Casimir bounds for Cr₅ as a trigonal bipyramid without equatorial bonds

All 5 sites are Cr³⁺ (s = 3/2). H = Σ J Sᵢ·Sⱼ over 6 bonds (model values, cm⁻¹):
J = 16 on 1–4, 2–5
J = 6 on 3–4, 3–5
J = 4 on 1–5, 2–4
Bound E₀, the lowest of its 1024 energies, by splitting H into solvable pieces.

Bounds are rounded outwards (lower ones down, upper ones up). Gaps, the slack and its shares come from the printed numbers.

If H is a sum of pieces, E₀ is at least the sum of their lowest eigenvalues. S(A) sums the spins on the sites A, so S(A)² = Σ s(s+1) + 2Σ Sᵢ·Sⱼ. Two such spins of sizes a and b, coupled to c (written a ⊗ b → c), have S(A)·S(B) = [c(c+1) − a(a+1) − b(b+1)]/2. Images are under (1 2)(4 5).

Minimizing each bond, E₀ ≥ −2×16×(3/2)×(3/2 + 1) − 2×4×(3/2)×(3/2 + 1) − 2×6×(3/2)×(3/2 + 1) = −195. That would need S₄·S(1,2,3) = −3×3.75 = −11.25, below its minimum −8.25.

A star is a site with some of its neighbours. A linear program shares the couplings among stars:
  4 S₄·S(1,2,3) ≥ −4×(3/2)×(9/2 + 1) = −33; likewise S₅·S(1,2,3)
  2 S₄·S(1,3) ≥ −2×(3/2)×(3 + 1) = −12; likewise S₅·S(2,3)
  10 S₁·S₄ ≥ −10×(3/2)×(3/2 + 1) = −37.5; likewise S₂·S₅
Pairs in several pieces get their full J: 10 + 4 + 2 = 16 on 1–4; 4 + 2 = 6 on 3–4 (and pairs equivalent by symmetry). So E₀ ≥ −2×33 − 2×12 − 2×37.5 = −165. Bicliques such as S(4,5)·S(1,2,3) gain nothing.

Any state's mean energy bounds E₀ from above. A collinear state with 4, 5 down satisfies every bond and gives −2×36 − 2×13.5 − 2×9 = −117. In a coupled state Sᵢ acts as gᵢS(A) (projection theorem), with g = 1 at first. Joining A to B adds the energy K times the product S(A)·S(B), where K = Σ J gᵢgⱼ over the bonds between them:
  Align S(2,3) to 3: g = 1/2.
  S(2,3) with S₅, 3 ⊗ 3/2 → 3/2: product (3.75 − 12 − 3.75)/2 = −6, K = 16×(1/2) + 6×(1/2) = 11, energy −66; g scales by (12 − 6)/3.75 = 8/5 and −3/5.
  S₁ with S(2,3,5), 3/2 ⊗ 3/2 → 3: product (12 − 3.75 − 3.75)/2 = 2.25, K = 4×(−3/5) = −2.4, energy −5.4; g scales by 1/2 and 1/2.
  S(1,2,3,5) with S₄, 3 ⊗ 3/2 → 3/2: product (3.75 − 12 − 3.75)/2 = −6, K = 16×(1/2) + 4×(2/5) + 6×(2/5) = 12, energy −72.
So E₀ ≤ −66 − 5.4 − 72 = −143.4, with S = 3/2.

method | certified E₀ | relative gap to −150.09
6 bonds | ≥ −195.00 | 30%
+ 11 stars | ≥ −165.00 | 9.9%
+ 4 bicliques | ≥ −165.00 | 9.9%
+ mixtures of S(A)², S(B)², S(A)·S(B) (<0.1 s) | ≥ −165.00 | 9.9%
SDP, ⟨O†O⟩ ≥ 0 for O linear in the spins (6 moments, <0.1 s) | ≥ −195.01 | 30%
SDP, O quadratic (37 moments, <0.1 s) | ≥ −150.52 | 0.29%
collinear | ≤ −117.00 | 22%
coupled | ≤ −143.40 | 4.5%
diagonalization (blocks ≤ 36, <0.1 s) | −150.10 to −150.09 | 0

Uncertified ⟨Sᵢ·Sⱼ⟩, averaged over images, in the ground state (coupled state in brackets): −3.25 (−3.00) on 1–4, −2.09 (−1.88) on 1–5, −2.45 (−2.70) on 3–4. The last split's slack, −150.09 + 165 = 14.91, divides among its pieces by how far their means in that state (from unrounded correlations) exceed their minima:
piece | mean | minimum | share with images
10 S₁·S₄ | −32.5 | −37.5 | 67%
4 S₄·S(1,2,3) | −31.15 | −33 | 25%
2 S₄·S(1,3) | −11.40 | −12 | 8%

Diagonalization finds S = 3/2 for the ground state. It puts other total spins, led by 1/2, above −129.18, so at least 20.91 cm⁻¹ higher.